Ground-state bootstrap of three planar rotors with gear-like coupling

The angles φⱼ have period 2π, and nⱼ = −i ∂/∂φⱼ has no cut-off. H = 2n₁² + n₂² + n₃² + V, with
  V = −4 cos φ₁ − 4 cos φ₂ − 4 cos φ₃ − 4 cos(φ₁ + φ₃) − 4 cos(2φ₂ + φ₃).
Bound the ground energy E₀ on both sides.

Bounds, including derived ones, are rounded outwards (lower ones down, upper ones up). Gaps and growth factors come from the printed numbers.

The ground state is invariant under (φ₁, φ₂, φ₃) → (−φ₁, −φ₂, −φ₃). For an angle θ, write i[H, θ] = 2κm with [θ, m] = i, and V′ = i[m, V]. The stationarity of m sin tθ is the recursion 2κt⟨m cos tθ m⟩ = ⟨V′ sin tθ⟩ − ½κt³⟨cos tθ⟩. For instance, at t = 1:
  θ = φ₁ + φ₃: κ = 3, m = (2n₁ + n₃)/3, V′ = (8 sin φ₁ + 4 sin φ₃ + 12 sin(φ₁ + φ₃) + 4 sin(2φ₂ + φ₃))/3
    ⟨m cos θ m⟩ = (12 + 4⟨cos φ₁⟩ + 8⟨cos φ₃⟩ − 9⟨cos(φ₁ + φ₃)⟩ − 8⟨cos(2φ₁ + φ₃)⟩ − 4⟨cos(φ₁ + 2φ₃)⟩ + 4⟨cos(φ₁ − 2φ₂)⟩ − 12⟨cos(2φ₁ + 2φ₃)⟩ − 4⟨cos(φ₁ + 2φ₂ + 2φ₃)⟩)/36
  θ = φ₁: κ = 2, m = n₁, V′ = 4 sin φ₁ + 4 sin(φ₁ + φ₃)
    ⟨m cos θ m⟩ = 0.5 − 0.25⟨cos φ₁⟩ + 0.5⟨cos φ₃⟩ − 0.5⟨cos 2φ₁⟩ − 0.5⟨cos(2φ₁ + φ₃)⟩
  θ = 2φ₂ + φ₃: κ = 5, m = 0.4n₂ + 0.2n₃, V′ = 1.6 sin φ₂ + 0.8 sin φ₃ + 0.8 sin(φ₁ + φ₃) + 4 sin(2φ₂ + φ₃)
    ⟨m cos θ m⟩ = 0.2 + 0.04⟨cos 2φ₂⟩ + 0.08⟨cos(φ₂ + φ₃)⟩ + 0.04⟨cos(φ₁ − 2φ₂)⟩ − 0.25⟨cos(2φ₂ + φ₃)⟩ − 0.08⟨cos(3φ₂ + φ₃)⟩ − 0.04⟨cos(2φ₂ + 2φ₃)⟩ − 0.04⟨cos(φ₁ + 2φ₂ + 2φ₃)⟩ − 0.2⟨cos(4φ₂ + 2φ₃)⟩

For a real periodic F, H is the local energy ε = (H exp F)/exp F plus a positive form in the operators ∂ⱼ − ∂ⱼF. Take
  F = 0.8 cos φ₁ + 1.3 cos φ₂ + 1.4 cos φ₃ + 0.4 cos(φ₁ + φ₃) + 0.3 cos(2φ₂ + φ₃)
  ∂₁F = −0.8 sin φ₁ − 0.4 sin(φ₁ + φ₃)
  ∂₂F = −1.3 sin φ₂ − 0.6 sin(2φ₂ + φ₃)
  ∂₃F = −1.4 sin φ₃ − 0.4 sin(φ₁ + φ₃) − 0.3 sin(2φ₂ + φ₃)
  ε = −2.93 − 2.96 cos φ₁ − 2.7 cos φ₂ − 3.24 cos φ₃ + 0.64 cos 2φ₁ − 2.8 cos(φ₁ + φ₃) + 0.425 cos 2φ₂ − 0.78 cos(φ₂ + φ₃) + 0.98 cos 2φ₃ + 0.64 cos(2φ₁ + φ₃) + 0.56 cos(φ₁ + 2φ₃) − 0.12 cos(φ₁ − 2φ₂) − 2.5 cos(2φ₂ + φ₃) + 0.24 cos(2φ₁ + 2φ₃) + 0.78 cos(3φ₂ + φ₃) + 0.42 cos(2φ₂ + 2φ₃) + 0.12 cos(φ₁ + 2φ₂ + 2φ₃) + 0.225 cos(4φ₂ + 2φ₃)
A sum of squares proves ε ≥ −13.29, so E₀ ≥ −13.29.

At level L, an operator O combines products of up to L of V's exponentials, and of up to L − 1 with one nⱼ. Every state has ⟨O†O⟩ ≥ 0, and the ground state is stationary and has ⟨O†[H, O]⟩ ≥ 0 too. The least and greatest ⟨H⟩ that they allow bound E₀, by exactly checked semidefinite duals. The gap is from the lower bound to the best trial energy, relative to the zero-point energy, E₀ − min V ≈ 7.56.

L | operators | lower, from ⟨O†O⟩ alone | lower | upper | gap | seconds
1 | 14 | −12.97 | −12.89 | none | 0.060 | 0.1
2 | 84 | −12.458 | −12.4422 | −5.66 | 5.3×10⁻⁴ | 26

Trial states give E₀ ≤ −12.19 (a product state) and E₀ ≤ −12.4382 (all |nⱼ| ≤ 9). With constraints left out at level 2:

restriction | lower | distance from the best trial energy grows by
⟨O†[H, O]⟩ ≥ 0 only at level 1, stationarity kept | −12.457 | ×4.7
no product of two exponentials | −12.467 | ×7.2
no new operator uses φ₃ | −12.4479 | ×2.4

The constraints bound other means too. The last two columns are uncertified.

mean of | certified at level 2, with ⟨H⟩ ≤ the trial energy | an optimum of ⟨O†O⟩ ≥ 0 at level 1 | product state
cos(φ₁ + φ₃) | [0.7579, 0.7604] | 0.76 | 0.73
cos(2φ₂ + φ₃) | [0.6497, 0.6512] | 0.67 | 0.60
cos φ₁ | [0.8040, 0.8070] | 0.80 | 0.82
cos φ₂ | [0.8980, 0.9000] | 0.90 | 0.91

O = 0.3 sin φ₁ + 0.7 sin φ₂ − sin φ₃ − 0.1 sin(2φ₂ + φ₃) has zero mean, ⟨O[H, O]⟩ ≤ 1.289 and ⟨O²⟩ ≥ 0.429, so E₁ − E₀ ≤ 3.005 (diagonalization gives 2.877). The harmonic approximation min V + ½Σω, with min V ≈ −20 and ω ≈ 3.13, 5.86, 7.21, gives −11.9, which is provably too high.